The mass polarization in the lowest ⁴P° level of Si¹¹⁺, from bounds on energies

Si¹¹⁺ has three electrons around a clamped point nucleus of charge Z = 14. In the continuum, H = Σᵢ(pᵢ²/2 − 14/rᵢ) + Σᵢ<ⱼ 1/rᵢⱼ hartree. The sector ⁴P° has spin 3/2, L = 1 and odd parity, with multiplets at E₁ ≤ E₂ ≤ …. Enclose the mean of A = Σᵢ<ⱼ pᵢ·pⱼ in the exact state at E₁.

Bounds, including those on the percentage change in the shift, are rounded outwards (lower ones down, upper ones up). Widths and that change come from the printed bounds.

Let E(s) be the lowest ⁴P° level of H + sA. Using the exact state as a trial function for it gives E(s) ≤ E₁ + s⟨A⟩. So an upper bound on E₁ and a lower bound on E(s) confine ⟨A⟩, from below if s > 0 and from above if s < 0. With 300 Gaussians exp(−Σ aᵢⱼ rᵢ·rⱼ) times one component of a vector u, with u linear in the rᵢ, projected on ⁴P°, E₁ ≤ −139.593762. That state has ⟨A⟩ = −12.50, which isn't a bound. A separate calculation gives E₁ ≥ −139.594 and E₂ ≥ −128.296.

With T the kinetic energy, (Σpᵢ)² ≥ 0 gives A ≥ −T, and Σ(pᵢ − pⱼ)² ≥ 0 gives A ≤ 2T. The virial theorem has ⟨T⟩ = −E₁, so for free −139.594 ≤ ⟨A⟩ ≤ 279.188.

Temple's inequality for H + sA needs a lower bound ρ on its second level. The kinetic energy T + sA is at least (1 − s)T for s > 0, and (1 − 2|s|)T for s < 0. By dilation, −128.296 divided by the same factor will do. It sinks to −139.593762 at s = 0.081 and s = −0.040, which limits the steps. We reoptimize the Gaussians for each s, and use the form of the inequality that weights the residual by inverse kinetic energy, in ball arithmetic. The sixth column is the width of E(s)'s enclosure divided by the size of s.
s | ρ | E(s) ≤ | E(s) ≥ | ⟨A⟩ | width per step | seconds
−0.02 | −133.642 | −139.357451 | −139.357913 | ≤ −11.792 | 0.023 | 19
−0.005 | −129.592 | −139.532127 | −139.532321 | ≤ −12.288 | 0.039 | 17
−0.002 | −128.812 | −139.568902 | −139.569074 | ≤ −12.344 | 0.086 | 19
−0.0005 | −128.425 | −139.587521 | −139.587690 | ≤ −12.144 | 0.34 | 18
0.0005 | −128.361 | −139.600021 | −139.600187 | ≥ −12.850 | 0.33 | 19
0.002 | −128.554 | −139.618899 | −139.619068 | ≥ −12.653 | 0.085 | 18
0.005 | −128.941 | −139.657125 | −139.657310 | ≥ −12.710 | 0.037 | 17
0.02 | −130.915 | −139.857739 | −139.857971 | ≥ −13.211 | 0.012 | 20

The best steps are 0.002 and −0.002, so −12.653 ≤ ⟨A⟩ ≤ −12.344, a width of 0.22% of the kinetic energy. At s = 0 the same inequality gives E₁ ≥ −139.593931, a width of only 1.7×10⁻⁴. The upper bounds at s = 0 and ±0.02 bend as −35s², so a step costs about 35|s| + 1.7×10⁻⁴/|s|. That is least at |s| = 0.0022, where the two sides add up to 0.31, against the actual 0.31.

To first order a nucleus of mass M shifts the level by ⟨(Σpᵢ)²⟩/2M = (−E₁ + ⟨A⟩)/M. With −139.593931 ≤ E₁ ≤ −139.593762, the numerator lies in [126.94, 127.25]. In this level, 1s2s2p at large Z, the momenta are proved to be opposed on average, which takes 8.84 to 9.07% from the shift that reduced masses alone would give.